Moment hierarchy for the spin-1/2 Heisenberg model on the frustrated bilayer triangular lattice, J = (1, 1, 0.5)

Spins 1/2 sit on the infinite frustrated bilayer triangular lattice. Its 2D cell has two sites (A1, A2), and A1(1,0) is A1 shifted by (1,0) cells. Each cell's 13 bonds form three symmetry classes:
class 1, J₁ = 1: A1–A1(1,0), A1–A1(0,1), A1–A1(1,−1), A2–A2(1,0), A2–A2(0,1), A2–A2(1,−1) (in a layer, making separate nets)
class 2, J₂ = 1: A1–A2 (rungs, making dimers)
class 3, J₃ = 0.5: A1–A2(1,0), A1–A2(−1,0), A1–A2(0,1), A1–A2(0,−1), A1–A2(1,−1), A1–A2(−1,1) (diagonals between the layers, making a connected net)
H = Σ J Sᵢ·Sⱼ counts each bond once, with ħ = 1. Bound the ground-state energy per site, e.

Bounds and proved ranges are rounded outwards (lower ends down, upper ends up), and a tiny safety margin can shift even round values. Gaps and percentages come from the printed numbers.

Let c₁, c₂, c₃ be the means of ⟨S·S⟩ over each class. Then e = 3c₁ + 0.5 c₂ + 1.5 c₃. Squares give a first bound. Their four-spin terms cancel by S×S = iS, and an unbonded pair is given its extreme S·S.
Let S be A1's spin, and L₁ the sum over A1(1,0), A1(−1,0), A1(0,1), A1(0,−1), A1(1,−1), A1(−1,1), L₂ the spin of A2 and L₃ the sum over A2(1,0), A2(−1,0), A2(0,1), A2(0,−1), A2(1,−1), A2(−1,1). For U = −3.21 S − 0.5 L₁ − 0.45 L₂ − 0.15 L₃ + iS×(L₁ + 0.89 L₂ + 0.31 L₃) and V = 1.6 + S·(L₁ + 0.89 L₂ + 0.31 L₃),
  0 ≤ U†·U + V² = 10.288075 + 10.83 S·L₁ + 9.8577 S·L₂ + 3.7561 S·L₃ + L₁² + 1.785 L₁·L₂ + 0.615 L₁·L₃ + 0.796575 L₂² + 0.54885 L₂·L₃ + 0.094575 L₃².
On average S·L₁ = 6c₁, S·L₂ = c₂, S·L₃ = 6c₃, L₁² ≤ 9 + 12c₁, L₁·L₂ = 6c₃, L₁·L₃ ≤ 4.5 + 6c₂ + 12c₃, L₂² = 0.75, L₂·L₃ = 6c₁ and L₃² ≤ 9 + 12c₁, so 81.408 c₁ + 13.5477 c₂ + 40.6266 c₃ ≥ −3760669/160000.
Multiplying by 0.03685 gives e ≥ −0.86613 + R, with the remainder R = 0.00012 c₁ + 0.00077 c₂ + 0.00291 c₃ (rounded away from zero). Since c₁ ≥ −3/4, c₂ ≥ −3/4 and c₃ ≥ −3/4, R ≥ −0.00285. So e ≥ −0.8690.

Any state bounds e from above. These repeat a unit along the given cell vectors, perhaps with commuting or disjoint gates on top, so that interval arithmetic can evaluate them on the infinite lattice.
optimized unit | repeated by | e ≤
six unentangled spins | (1,1) (1,−2) | −0.4375 + 10⁻⁶
six spins with 39 commuting gates exp(−iθSᶻSᶻ), one a bond, in local axes | (1,1) (1,−2) | −0.5539
one 16-site and one 8-site cluster | (3,0) (2,−4) | −0.5137
one 12-site cluster joined by three 4-site gates | (3,−3) (1,1) | −0.5571

The matrix ⟨P†Q⟩ over any list of operators is positive semidefinite in every state. A ground state averaged over symmetries keeps its energy, so entries can be equated under translations and 24 point operations, and many vanish or coincide by spin symmetries and time reversal. Optimizing over the remaining entries, or moments, is a semidefinite program, whose dual certificate is verified in interval arithmetic. The list is centred on A1, with 1 included, and reach is the sum of an operator's sites' distances from the centre, in bonds. For example, with A1, A1(1,0), A2 as sites 0 to 2, the matrix's real part, summed over components, includes
P \ Q | S₀ | S₁ | S₂ | iS₀×S₁ | iS₀×S₂
S₀ | 3/4 | c₁ | c₂ | −c₁ | −c₂
S₁ | c₁ | 3/4 | c₃ | c₁ | 0
S₂ | c₂ | c₃ | 3/4 | 0 | c₂
iS₀×S₁ | −c₁ | c₁ | 0 | 3/8 − (1/2)c₁ | (1/2)c₃
iS₀×S₂ | −c₂ | 0 | c₂ | (1/2)c₃ | 3/8 − (1/2)c₂

rung | operators added (how many) | moments | e ≥ | relative gap to −0.5571 | uncertified c₁, c₂, c₃ | seconds
1 | Sᵢ to reach 1 (14) | 7 | −1.3126 | 136% | −0.38, 0.75, −0.38 | <0.1
2 | Sᵢ to reach 3 (74) | 31 | −1.3126 | 136% | −0.38, 0.75, −0.38 | <0.1
3 | Sᵢ·Sⱼ on bonds to reach 4 (187) | 238 | −0.8782 | 58% | −0.25, 0.22, −0.16 | 0.7
4 | Sᵢ×Sⱼ on bonds to reach 3 (127) | 473 | −0.6718 | 21% | −0.20, 0.18, −0.11 | 2
5 | rank-2 SᵢSⱼ on bonds to reach 4 (187) | 620 | −0.6718 | 21% | −0.20, 0.18, −0.11 | 2
6 | products of spins two steps apart to reach 2 (180) | 1335 | −0.6477 | 16% | −0.20, 0.16, −0.09 | 6
7 | Sᵢ to reach 6 (254); Sᵢ·Sⱼ on bonds to reach 6 (397); Sᵢ×Sⱼ on bonds to reach 4 (187); rank-2 SᵢSⱼ on bonds to reach 6 (397) | 2987 | −0.6410 | 15% | −0.20, 0.16, −0.09 | 73
Rank 2 is the symmetric traceless part of the tensor product, and pairs two steps apart get all three products. The levels of a bond require −c₂ ≥ −0.25, but rungs 1 and 2 have −0.75 and −0.75. Rung 3 has −0.22.

Starting from rung 6's −0.6477, each group of operators is either dropped or extended by one shell, and the extensions' gains were used to choose rung 7:
operators | e ≥ if dropped | next reach (how many) | moments | e ≥ if extended
Sᵢ | −0.6655 | 4 (122) | 1353 | −0.6444
Sᵢ·Sⱼ on bonds | −0.6477 | 5 (307) | 1639 | −0.6477
Sᵢ×Sⱼ on bonds | −0.6597 | 4 (187) | 1335 | −0.6475
rank-2 SᵢSⱼ on bonds | −0.6478 | 5 (307) | 2243 | −0.6477
products of spins two steps apart | −0.6718 | 3 (540) | 2156 | −0.6473
Dropping products of spins two steps apart costs most, 0.0241 or 27% of that rung's gap. Of the extensions that were run, that of Sᵢ gains most, 0.0033 or 3.6% of that rung's gap. Adding Sᵢ·Sⱼ on bonds gained 0.4344 at first, but none of that is lost by dropping them now.

Rung 7 raises the −0.8690 worked out above to −0.6410, with a separate certificate that isn't printed. So −0.6410 ≤ e ≤ −0.5571, which is 0.1196 to 0.2035 below the unentangled state's −0.4375. Diagonalizing 18 sites with periods (3,0) (0,3) gives an uncertified −0.6493, which the lower bound rules out for the infinite lattice. Minimizing and maximizing a mean under rung 6 and e ≤ −0.5571 bounds it too.
symmetry-averaged mean | rung 7, uncertified | best trial state | proved range
c₁ | −0.195 | −0.167 | −0.205 to −0.126
c₂ | 0.157 | 0.202 | ≥ −0.526
c₃ | −0.089 | −0.104 | −0.188 to 0.117
S·S on A1–A1(1,1) (2 steps) | 0.176 | not run | ≥ −0.020
S·S on A1–A1(2,0) (2 steps) | −0.054 | not run | −0.173 to 0.163
S·S on A1–A1(2,1) (3 steps) | −0.091 | not run | −0.200 to 0.101
S·S on A1–A2(2,1) (3 steps) | −0.083 | not run | not run
S·S on A1–A1(2,2) (4 steps) | 0.164 | not run | not run

At other values of the spin S, rung 6 and a state with commuting gates, its repeating unit and angles chosen afresh for each row, give these bounds, beside the rung's uncertified means, all divided by S²:
S | e/S² ≥ | e/S² ≤ | relative gap | c₁ | c₂ | c₃ | S·S on A1–A1(1,1)
1 | −2.1435 | −1.9816 | 8.2% | −0.63 | 0.87 | −0.46 | 0.87
3/2 | −2.0052 | −1.9040 | 5.3% | −0.58 | 0.92 | −0.48 | 0.91
2 | −1.9387 | −1.8653 | 3.9% | −0.56 | 0.95 | −0.48 | 0.93
5/2 | −1.8996 | −1.8421 | 3.1% | −0.55 | 0.96 | −0.49 | 0.95
3 | −1.8739 | −1.8233 | 2.8% | −0.54 | 0.97 | −0.49 | 0.96